Which solvable potential comes closest to the Debye-screened Cornell potential for bottomonium?

In the continuum in three dimensions, H = −0.2∇² + V(r), in GeV and GeV⁻¹, for two quarks of mass 5, with V(r) = −0.5e^(−0.8r)/r + 0.25(1 − e^(−0.8r)). With n radial nodes, bound the level (n = 0, ℓ = 0) by pointwise comparison with solvable potentials. Errors, in brackets, are relative to the binding energy below V(∞) = 0.25.

Bounds are rounded outwards (lower ones down, upper ones up). Errors and the gap come from the printed numbers.

Let U be V plus the centrifugal term. If U − W ≥ c everywhere, min–max puts each level above c plus W's level, and U − W ≤ c puts it below. Each c is proved in interval arithmetic, for rounded parameters. Only some of the forms tried are listed. On each side the last is the best, leaving aside any that barely improves on a simpler one. Errors are measured from the middle of the node count's interval.

For n = 0, ℓ = 0, U = −0.5e^(−0.8r)/r + 0.25(1 − e^(−0.8r)), and a validated node count gives 0.09478 < E < 0.09479.
- The Kratzer form, W = 0.2[s(s − 1)/r² − b/r], has the level 0.2[−b²/(2n + 2s)²]. With s = 0.89 and b = 1.94: W = −0.01958/r² − 0.388/r and U − W ≥ 0.2497, tightest at r ≈ 0.34 and ∞. Adding 0.2[−(1.94/1.78)²] ≈ −0.2376 gives E ≥ 0.012 (53%).
- The Eckart form, W = 0.2[s(s − 1)α²/sinh²(αr) − bα coth(αr)], has the level 0.2[−b²/(2n + 2s)² − α²(n + s)²] if b > 2α(n + s)². With α = 0.4, s = 1 and b = 2.58: W = −0.2064 coth(0.4r) and U − W ≥ 0.45543, tightest at r ≈ 0.75. Adding 0.2[−(2.58/2)² − 0.4²] ≈ −0.36482 gives E ≥ 0.0906 (2.7%).
- Coulomb, with s = 1 and b = 2.5: W = −0.5/r and U − W ≤ 0.41362, tightest at r ≈ 0.79. Adding 0.2[−(2.5/2)²] ≈ −0.31250 gives E ≤ 0.1012 (4.1%).
- Eckart, with α = 0.34, s = 1.01 and b = 2.58: W = 0.000233512/sinh²(0.34r) − 0.17544 coth(0.34r) and U − W ≤ 0.44703, tightest at r ≈ 1.3. Adding 0.2[−(2.58/2.02)² − 0.3434²] ≈ −0.34985 gives E ≤ 0.0972 (1.6%).
- From above, the search found no gain from moving s away from 1 in the Coulomb form.
The gap is 4.3%. This is how far the two best curves lie from U:
r | 0.23 | 0.54 | 1.1 | 2 | 3.2
probability inside r | 2% | 15% | 50% | 86% | 98%
Eckart, below | 0.02783 | 0.00152 | 0.00132 | 0.00445 | 0.00415
Eckart, above | 0.00363 | 0.00103 | 0.00010 | 0.00182 | 0.00821